A local average in the Ising antiferromagnet in a field on the CdSO₄ net

The infinite CdSO₄ net has sites A and B in each cell (x,y,z). The bonds are A–A(0,1,0), A–B, A–B(0,0,−1), B–B(1,0,0) and their translates, where a bare letter means cell 0. Each site has a spin + or −, and δᵢⱼ is 1 for equal spins and 0 otherwise, while uᵢ is 1 for + and 0 for −. The Boltzmann weight has a factor (3/5)^δᵢⱼ for each bond and (3/2)^uᵢ for each site. Up to a shift of the energy's zero, that is H = −ΣJσᵢσⱼ − hΣσᵢ with βJ = −0.255 and βh = 0.203. Bound ⟨uᵢ⟩ on site B, averaged over the lattice's symmetries, in any periodic Gibbs state.

Bounds are rounded outwards (lower ones down, upper ones up), and the gaps between them come from the printed numbers.

Averaging over lattice symmetries keeps a state Gibbs. In a Gibbs state any finite set of free sites has Boltzmann probabilities given its boundary (the Dobrushin–Lanford–Ruelle equations), but the boundary's distribution is unknown. So any quantity's average lies between its least and greatest conditional mean, and terms that average to zero by symmetry may be added to it first. The tables give these conditional means, with one boundary state for each distinct row of means, and in each ⟨X⟩ is the wanted average.

Let site 0 = A be free, with the boundary 1 = A(0,1,0), 2 = A(0,−1,0), 3 = B, 4 = B(0,0,−1). Take X = u₀ and Y = (u₁ + u₂ + u₃ + u₄)/4. By symmetry ⟨X⟩ = ⟨Y⟩.
boundary | odds +:− | X | Y | X − (19/44)(X − Y) | X − (7/15)(X − Y)
++++ | 243:1250 | 243/1493 | 1 | 0.524 | 2479/4479
+++− | 27:50 | 27/77 | 3/4 | 0.523 | 0.537
++−− | 3:2 | 3/5 | 1/2 | 0.557 | 0.553
+−−− | 25:6 | 25/31 | 1/4 | 0.566 | 0.547
−−−− | 625:54 | 625/679 | 0 | 0.522995 | 0.491
X − (19/44)(X − Y) is least at −−−−, so ⟨X⟩ ≥ 0.5229. X − (7/15)(X − Y) is greatest at ++++, so ⟨X⟩ ≤ 2479/4479.

Let sites 0 = B(0,0,−1) and 1 = A be free, with the boundary 2 = A(0,0,−1), 3 = B(1,0,−1), 4 = B(−1,0,−1), 5 = A(0,1,0), 6 = A(0,−1,0), 7 = B. Take X = (u₀ + u₁)/2, Y = (u₂ + u₃ + u₄ + u₅ + u₆ + u₇)/6, V = δ₀₁ and W = (δ₀₂ + δ₁₇)/2. By symmetry ⟨X⟩ = ⟨Y⟩ and ⟨V⟩ = ⟨W⟩.
boundary | odds ++:+−:−+:−− | X | Y | V | W | X − (8/25)(X − Y) + (3/53)(V − W) | X − (11/31)(X − Y)
++++++ | 6561:33750:33750:62500 | 0.295 | 1 | 0.506 | 0.295 | 0.533 | 0.545
+++++− | 729:1350:3750:2500 | 0.3937 | 5/6 | 0.3877 | 0.3559 | 0.536 | 0.5497
++++−+ | 729:1350:3750:2500 | 0.3937 | 5/6 | 0.3877 | 0.3937 | 0.534 | 0.5497
++++−− | 243:162:1250:300 | 0.48542 | 2/3 | 0.27775 | 51/230 | 0.547 | 0.54973
+++−−+ | 243:162:1250:300 | 0.48542 | 2/3 | 0.27775 | 0.48542 | 0.532 | 0.54973
+++−−− | 6075:1458:31250:2700 | 0.541 | 1/2 | 0.212 | 0.141 | 0.532 | 0.526
++−++− | 81:150:150:100 | 231/481 | 2/3 | 181/481 | 1/2 | 0.533 | 0.546
++−+−+ | 81:150:150:100 | 231/481 | 2/3 | 181/481 | 231/481 | 0.534 | 0.546
++−+−− | 27:18:50:12 | 61/107 | 1/2 | 39/107 | 75/214 | 0.548 | 0.545
++−−−+ | 27:18:50:12 | 61/107 | 1/2 | 39/107 | 61/107 | 0.536 | 0.545
++−−−− | 675:162:1250:108 | 0.629 | 1/3 | 0.357 | 0.252 | 0.540 | 0.524
+−−++− | 27:50:18:12 | 61/107 | 1/2 | 39/107 | 139/214 | 0.5315 | 0.545
+−−+−− | 75:50:50:12 | 125/187 | 1/3 | 87/187 | 1/2 | 0.559 | 0.5495
+−−−−+ | 75:50:50:12 | 125/187 | 1/3 | 87/187 | 125/187 | 0.550 | 0.5495
+−−−−− | 1875:450:1250:108 | 0.7399 | 1/6 | 0.5384 | 0.3914 | 0.565 | 0.536
−++++− | 81:150:150:100 | 231/481 | 2/3 | 181/481 | 250/481 | 0.532 | 0.546
−+++−− | 27:18:50:12 | 61/107 | 1/2 | 39/107 | 46/107 | 0.544 | 0.545
−++−−− | 675:162:1250:108 | 0.629 | 1/3 | 0.357 | 0.371 | 0.534 | 0.524
−+−+−− | 75:50:50:12 | 125/187 | 1/3 | 87/187 | 62/187 | 0.569 | 0.5495
−+−−−− | 1875:450:1250:108 | 0.7399 | 1/6 | 0.5384 | 0.2601 | 0.572 | 0.536
−−−−−− | 15625:3750:3750:324 | 0.8263 | 0 | 0.6802 | 0.1737 | 0.591 | 0.533
X − (8/25)(X − Y) + (3/53)(V − W) is least at +−−++−, so ⟨X⟩ ≥ 0.5315. X − (11/31)(X − Y) is greatest at ++++−− and +++−−+, so ⟨X⟩ ≤ 0.5498.

Using every such identity gives a linear program for the boundary states' probabilities. Each row below adds one set of free sites, which replaces any that it contains. Gaps are relative to |⟨uᵢ⟩ − 1/2|, the distance from random states, which is 0.0427 at the last row's midpoint.
region added | unknowns | ⟨uᵢ⟩ ≥ | ⟨uᵢ⟩ ≤ | gap | time
each single site | 9 | 0.523 | 0.554 | 73% | 0.01 s
B(0,0,−1), A | 21 | 0.531 | 0.548 | 40% | 0.01 s
A, A(0,1,0) | 45 | 0.536 | 0.548 | 28% | 0.02 s
A, B, A(0,0,1) | 96 | 0.536 | 0.548 | 28% | 0.04 s
A, A(0,1,0), A(0,2,0) | 156 | 0.5373 | 0.5464 | 21% | 0.06 s
B(0,0,−1), A, B, A(0,0,1) | 294 | 0.5375 | 0.5463 | 21% | 0.2 s
A, B, A(0,1,0), A(0,0,1), A(0,1,1) | 1,110 | 0.5401 | 0.5451 | 12% | 4 s
A, B, A(0,1,0), B(0,1,0), A(0,0,1), A(0,1,1) | 1,006 | 0.5405 | 0.5449 | 10% | 3 s

In row 5, the range is [0.2020, 0.8745] from one region and its own symmetries alone, [0.5305, 0.5483] with identities between single sites and [0.5373, 0.5464] with those between pairs. With the weight (3/5)^(δᵢⱼ) changed to w^(δᵢⱼ), row 5 gives [0.4702, 0.5534] at w = 1/4, [0.5072, 0.5409] at w = 2/5, [0.5593, 0.5616] at w = 3/4 and [0.5717, 0.5724] at w = 5/6.